Bounds from concavity in the t–J–V model on the dimerized zigzag ladder at n = 1/2

Spin-½ electrons move on an infinite one-dimensional lattice with sites A and B in each cell, and the operators c are projected so that no site is doubly occupied. Each cell's bonds, with the far end's cell offset in brackets, are of three types:
  α (strong): A–B, with t = −1, V = 0.5, J = 1
  β (weak): B–A(1), with t = −0.8, V = 0.4, J = 0.64
  γ (second neighbours): A–A(1), B–B(1), with t = 0.3, V = 0.15, J = 0.09
Each site has four bonds.

  H = Σ_bonds [−t T_ij + V n_i n_j + J(S_i·S_j − (1/4) n_i n_j)],

with T_ij = Σ_σ (c†_iσ c_jσ + h.c.), n_i = n_i↑ + n_i↓ and S_i the spin at i. There are n = 1/2 electrons per site, or 1 per cell, and e is the ground-state energy per site. Let x = −0.8 be the hopping on the β bonds. What do energy bounds at other values of x prove about w = ⟨∂H/∂x⟩ per site, in any ground state at x = −0.8?

Bounds on e and w are rounded outwards (lower ones down, upper ones up). Gaps come from the printed numbers.

Here w = −0.5⟨T_ij on β bonds⟩, averaged over equivalent terms. The ground state at x = −0.8 is a trial state at any other x, so e(x) ≤ e(−0.8) + (x + 0.8)w. A lower bound at a larger x therefore limits w from below, and one at a smaller x from above.

Lower bounds come from Anderson's argument. In a symmetry-averaged state equivalent terms have equal means, so one cell of H − μ Σ n_i has the same mean as any cluster operator h with the same total coefficient for each type of term. That mean is at least the lowest level of h over all particle numbers. All sites are equivalent. The coefficients are optimized on the sites A0 B0 A1 B1 A2, and then on A0 B0 A1 B1 A2 B2 A3 B3 A4 B4, there with T_ij and S_i·S_j allowed on further pairs, in 6 s a point. Sites are named by position, so B1 is site B of cell 1. Upper bounds are from matrix-product states of bond dimension up to 56. The gap between the two is given relative to the energy that the upper bound gains over uncorrelated sites, filled at random.

At x = −0.8, with sites numbered from 1 as listed, the coefficients on five sites, at μ = 0.21, round to
  h = 0.37 T_12 + 0.63 T_34 + 0.48 T_23 + 0.32 T_45 − 0.23 T_13 − 0.14 T_24 − 0.23 T_35 + 0.45 S_1·S_2 + 0.55 S_3·S_4 + 0.31 S_2·S_3 + 0.33 S_4·S_5 + 0.07 S_1·S_3 + 0.05 S_2·S_4 + 0.06 S_3·S_5 + 0.04 n_1 n_2 + 0.21 n_3 n_4 + 0.22 n_2 n_3 + 0.02 n_4 n_5 + 0.11 n_1 n_3 + 0.065 n_2 n_4 + 0.08 n_3 n_5 − 0.04 n_1 − 0.08 n_2 − 0.19 n_3 − 0.05 n_4 − 0.06 n_5.
With 0, 1, 2, … electrons the lowest levels are about 0.00, −1.18, −1.717, −1.718, −1.50, −0.47. The proved minimum gives e ≥ [−1.7184 + 0.21]/2 = −0.7542. A separate certificate, not shown, has less rounded coefficients, and its own minimum over all particle numbers gives −0.7539.

At x = −1.6, the coefficients on five sites, at μ = 0.24, round to
  h = 0.41 T_12 + 0.59 T_34 + 0.6 T_23 + T_45 − 0.27 T_13 − 0.31 T_24 − 0.02 T_35 + 0.37 S_1·S_2 + 0.63 S_3·S_4 − 0.55 S_2·S_3 + 1.19 S_4·S_5 + 0.08 S_1·S_3 + 0.28 S_2·S_4 − 0.18 S_3·S_5 − 0.06 n_1 n_2 + 0.31 n_3 n_4 + 0.58 n_2 n_3 − 0.34 n_4 n_5 − 0.04 n_1 n_3 + 0.11 n_2 n_4 + 0.185 n_3 n_5 + 0.07 n_1 − 0.52 n_2 − 0.75 n_3 + 0.45 n_4 + 0.27 n_5.
The levels are about 0.00, −1.65, −2.309, −2.308, −2.01, −1.15. The proved minimum gives e ≥ [−2.3089 + 0.24]/2 ≥ −1.0345. A separate certificate with less rounded coefficients gives −1.0342.

The table's other lower bounds, including all those on 10 sites, come from separate certificates that are not shown. Unless stated otherwise, what follows uses the better lower bound in each row.
x | lower bound, 5 sites | lower bound, 10 sites | upper bound | uncorrelated sites | gap
−3.2 | −1.7308 | −1.6949 | – | – | –
−2.4 | −1.3683 | −1.3243 | – | – | –
−1.6 | −1.0342 | −0.9819 | −0.9674 | 0.0931 | 1.4%
−1.2 | −0.8854 | −0.8323 | – | – | –
−0.8 | −0.7539 | −0.7042 | −0.6863 | 0.0931 | 2.3%
−0.6 | −0.6957 | −0.6496 | – | – | –
−0.4 | −0.6433 | −0.6022 | −0.5915 | 0.0931 | 1.6%
−0.2 | −0.5974 | −0.5628 | – | – | –
0 | −0.5594 | −0.5323 | – | – | –

The chords from x = −0.8 are:
  to −3.2: w ≤ (−0.6863 + 1.6949)/2.4 ≤ 0.421
  to −2.4: w ≤ (−0.6863 + 1.3243)/1.6 ≤ 0.399
  to −1.6: w ≤ (−0.6863 + 0.9819)/0.8 ≤ 0.370
  to −1.2: w ≤ (−0.6863 + 0.8323)/0.4 ≤ 0.365
  to −0.6: w ≥ (−0.6496 + 0.6863)/0.2 ≥ 0.183
  to −0.4: w ≥ (−0.6022 + 0.6863)/0.4 ≥ 0.210
  to −0.2: w ≥ (−0.5628 + 0.6863)/0.6 ≥ 0.205
  to 0: w ≥ (−0.5323 + 0.6863)/0.8 ≥ 0.192
So 0.210 ≤ w ≤ 0.365, from x = −0.4 and −1.2. The trial state has 0.276 (uncertified). With five sites the range is 0.158 to 0.427. The short chord to −0.6 is not the best, and over so small a step the gap 0.0179 amounts to 0.090 in w.

At x = −1.6 the best chords go to −1.2 and −2.4: w ≥ (−0.8323 + 0.9674)/0.4 ≥ 0.337 and w ≤ (−0.9674 + 1.3243)/0.8 ≤ 0.447, against 0.408 in the trial state.
At x = −0.4 the best chords go to 0 and −0.8: w ≥ (−0.5323 + 0.5915)/0.4 ≥ 0.148 and w ≤ (−0.5915 + 0.7042)/0.4 ≤ 0.282, against 0.199 in the trial state.
Thus w falls by at least 0.055 from x = −1.6 to −0.4. Concavity also fills in the table: e(−0.7) is at least the average of −0.7042 and −0.6496, so at least −0.6769, and at most −0.6863 + 0.1 × (0.365) ≤ −0.6498.